A moment bootstrap for the spinless t–V model on a chain with triangles, four-rings and five sites per cell at n = 4/5

Spinless fermions move on an infinite one-dimensional lattice with sites A, B, C, D and E in each cell. Each cell's bonds, with the far end's cell offset in brackets, are of four types:
  α: A–B, A–C, B–E, C–E
  β: A–D, D–E(1)
  γ: D–E, D–A(1)
  δ: A–E(1)
Coordination numbers are 5 for A and E, 2 for B and C, and 4 for D.

  H = Σ_bonds [−t T_ij + V n_i n_j],

with T_ij = c†_i c_j + h.c. and n_i = c†_i c_i. Here t = 1 and V = −0.5. There are n = 4/5 fermions per site, or 4 per cell, and e is the ground-state energy per site. Which families of operators raise the lower bound on e most?

Bounds on e are rounded outwards (lower ones down, upper ones up). Gaps and percentages come from the rounded bounds.

For any operators O_a, the matrix ⟨O_a† O_b⟩ is positive semidefinite. The expectation values (moments) of a ground state averaged over the symmetries of H obey this. So the least energy of all symmetric moments that do, and that have the given density, is a lower bound, which a sum of squares certifies. Sites are named by position, so B1 is site B of cell 1. The equations of motion
  [c(A1), H] = −[c(D0) + c(B1) + c(C1) + c(D1) + c(E2)] − 0.5 [n(D0) + n(B1) + n(C1) + n(D1) + n(E2)] c(A1),
  [c(B0), H] = −[c(A0) + c(E0)] − 0.5 [n(A0) + n(E0)] c(B0),
  [c(D0), H] = −[c(A0) + c(E0) + c(A1) + c(E1)] − 0.5 [n(A0) + n(E0) + n(A1) + n(E1)] c(D0)
suggest which O to try.

Positive density matrices on single bonds, kept throughout, give e ≥ −1.283064. At that optimum the amplitudes g = ⟨c†_i c_j⟩ around site A have Σg² = 2 × 0.1721² + 2 × 0.2564² + 0.2510² ≈ 0.254, above Pauli's limit ⟨n⟩(1 − ⟨n⟩) = 0.749 × 0.251 ≈ 0.188. Operators are taken from windows: those of radius 0 to 5, counted in bonds, around the site B0 hold 1, 3, 8, 16, 20 and 28 sites. Taking as O every c_i and c†_i in the largest window gives −1.137822. With windows of radius 0, 1, 2, 3 and 5 this bound is −1.283064, −1.283064, −1.153671, −1.138225 and −1.137822.

Upper bounds come from trial states. Uncorrelated sites, filled at random, have energy −0.576. A Hartree–Fock state with about equal densities on equivalent sites gives e ≤ −1.108835. A matrix-product state of bond dimension 16 gives e ≤ −1.109273. A gap is the distance from a lower bound to −1.109273, relative to the energy −0.576 + 1.109273 = 0.533273 gained over the uncorrelated sites.

Each round now tries every remaining family and keeps the best. One-site operators fill the window of radius 4, and the others that of radius 3, which has 26 bonds. Here a pair i, j is a bond; a triple i, j, k is any three connected sites; l is two bonds from i; ñ_i = n_i − ½. Adjoints are included. The 6-site ρ is the density matrix of the sites A0 B0 C0 D0 E0 E1. A ground state also has ⟨[H, O]⟩ = 0, which is tried for number-conserving O of low degree whose equation needs no new moments. Trials above a size limit were skipped. Each entry is the rise of the rounded lower bound, in percent of the distance 0.028549 from −1.137822 to the upper bound, and 0 stands for anything under 0.05.
family | new moments at first | round 1 | round 2 | round 3 | round 4
{n_i, c†_i c_j} | 246 | 82.3 | 0.7 | 0.3 | kept
c_i c_j | 72 | 0 | 0 | 0 | 0
ñ_i c_j | 442 | 97.7 | kept | kept | kept
ñ_i ñ_j | 66 | 0 | 0 | 0 | 0.1
c_i c_j c_k | 577 | 0 | 0 | 0 | 0
c†_i c_l | 285 | 0 | 0 | 0 | 0.5
c_i c_l | 160 | 0 | 0 | 0 | 0
ñ_i c_l | 825 | 7.8 | not tried | not tried | not tried
6-site ρ | 255 | 87.5 | 0.9 | kept | kept
⟨[H, O]⟩ = 0 | 0 | no equations | 0.1 | 0.1 | 0
Once {n_i, c†_i c_j} is in, the gain from c†_i c_l grows from 0% to 0.5%. Most of what 6-site ρ offered in round 1 is also supplied by ñ_i c_j. Most of what {n_i, c†_i c_j} offered in round 1 is also supplied by ñ_i c_j.

In the ladder each row adds to those above it. The last columns are some uncertified means at one optimum. Sums and limits use their unrounded values.
added | moments | largest matrix | seconds for this solve alone | lower bound | gap | T_ij on α | T_ij on β | n_i n_j on β | T_ij on γ | T_ij on δ | Σg² | Pauli's limit
bonds only | 11 | 2 | <0.1 | −1.283064 | 33% | 0.344 | 0.513 | 0.487 | 0.513 | 0.502 | 0.254 | 0.188
c_i | 63 | 28 | <0.1 | −1.137822 | 5.4% | 0.392 | 0.232 | 0.676 | 0.321 | 0.153 | 0.122 | 0.172
ñ_i c_j | 505 | 80 | 0.4 | −1.109922 | 0.12% | 0.397 | 0.221 | 0.631 | 0.309 | 0.157 | 0.121 | 0.171
6-site ρ | 695 | 80 | 0.6 | −1.109664 | 0.073% | 0.398 | 0.221 | 0.630 | 0.309 | 0.156 | 0.121 | 0.171
{n_i, c†_i c_j} | 889 | 80 | 0.8 | −1.109580 | 0.058% | 0.398 | 0.221 | 0.631 | 0.309 | 0.156 | 0.121 | 0.171
c†_i c_l | 1455 | 151 | 3 | −1.109448 | 0.033% | 0.398 | 0.221 | 0.630 | 0.309 | 0.155 | 0.121 | 0.171

From the bound −1.109448 after round 4, leaving out c_i costs 0.000710; ñ_i c_j costs 0.000439; {n_i, c†_i c_j} costs 0.000216; c†_i c_l costs 0.000132; 6-site ρ costs next to nothing.

Result: −1.109448 ≤ e ≤ −1.109273, a gap of 0.033%.